Extinction rate of a population with splitting and gap filling

Each site of an infinite chain is empty (0) or holds a particle (1). Strings of adjacent sites change as follows:
1 → 0 at rate 1
010 → 101 at rate 0.5
101 → 111 at rate 1.5
Bound the gap α above the empty state: the supremum of the rates at which the mean particle number decays exponentially from every finite start.

Bounds are rounded outwards (lower ones down, upper ones up). The percentage width comes from the printed bounds.

Let [w] count the occurrences of a pattern w, with * for any site, and let a prime denote the expected rate of change. Empty sites can be eliminated, as in [10] = [1] − [11]. Then
[1]′ = −0.5[1] − [11] + 1.5[1*1] − [111]
[11]′ = −2[11] + 4[1*1] − 4[111] − 0.5[1*11] − 0.5[11*1] + [1111]
[1*1]′ = 0.5[1] − [11] − 3[1*1] + 1.5[111] + [1**1] + 1.5[1*11] + 1.5[11*1] − 4[1111] − 0.5[1**11] + 0.5[1*111] − 0.5[11**1] + 0.5[111*1]
[111]′ = 1.5[1*1] − 4.5[111] + 2[1*11] + 2[11*1] − 4[1111] − [11*11] + [11111]

Lower bounds. These equations need not close. It is enough to find a combination F, at least a multiple of the particle number, with F′ ≤ −γF in every finite configuration; then α ≥ γ.
- F = [1] has F′ = −0.5[1] − [11] + 1.5[1*1] − [111]. On the configurations 1, 11, 101, 111, 1001, 1011, 1101, 1111, −F′/F is 0.50, 1.00, −0.25, 1.00, 0.50, 0.33, 0.33, 1.00. In general −F′ + F = 2[11] + 1.5[001] + 0.5[011] ≥ 0, which does not show decay.
- F = 50[1] − 18[11] = 32[1] + 18[01] has F′ = −25[1] − 14[11] + 3[1*1] + 22[111] + 9[1*11] + 9[11*1] − 18[1111]. On the configurations 1, 11, 101, 111, 1001, 1011, 1101, 1111, −F′/F is 0.50, 0.78, 0.47, 0.68, 0.50, 0.58, 0.58, 0.63. In general −F′ − 0.43F = 0.24[1] + 0.26[01] + 3[001] + 7[011] + 9[0011] + 9[1100] ≥ 0, so α ≥ 0.43.
- F = 50[1] − 19[11] + [1*1] + [111] = 33[1] + 15[01] + 2[010] + [101] has F′ = −24.5[1] − 13[11] − 2.5[1*1] + 23[111] + [1**1] + 13[1*11] + 13[11*1] − 27[1111] − 0.5[1**11] + 0.5[1*111] − 0.5[11**1] − [11*11] + 0.5[111*1] + [11111]. On the configurations 1, 11, 101, 111, 1001, 1011, 1101, 1111, −F′/F is 0.49, 0.77, 0.51, 0.69, 0.48, 0.57, 0.57, 0.65. In general −F′ − 0.46F = 0.39[1] + 0.11[001] + 1.43[111] + 12.5[0011] + 1.15[0101] + 11.35[1100] + 0.5[00010] + 0.5[01000] + 2[01010] ≥ 0, so α ≥ 0.46.

Upper bounds. Ending the process once its particles span more than 3 sites only speeds the decay. The shapes 1, 11, 101, 111 then have the generator G = [[−1.5,0,0.5,0], [2,−2,0,0], [2,0,−4.5,1.5], [0,2,1,−3]]. The vector f = (15, 25, 21, 32) has −Gf = (12, 20, 16.5, 25) ≤ 0.800f, so α ≤ 0.800. Widths 2, 4, 6, 9, 12 with f optimized give 1.50, 0.641, 0.5853, 0.57721, 0.57673 (the last in 4 s).

An F with F′ ≥ −γF likewise gives α ≤ γ. Linear programs over the patterns up to each length, verified in integers, give:
length | α ≥ | α ≤ | seconds
1 | fails (≈ −1.0) | 1.00 | 0.2
2 | 0.438 | 0.726 | 0.2
3 | 0.484 | 0.640 | 0.2
4 | 0.527 | 0.599 | 0.2
5 | 0.565 | 0.5816 | 0.3
6 | 0.5734 | 0.5778 | 0.7
8 | 0.57652 | 0.57671 | 14

So 0.57652 ≤ α ≤ 0.57671, a width of 0.033% of the upper bound. Of the lengths tried, 2 is the first to prove exponential extinction.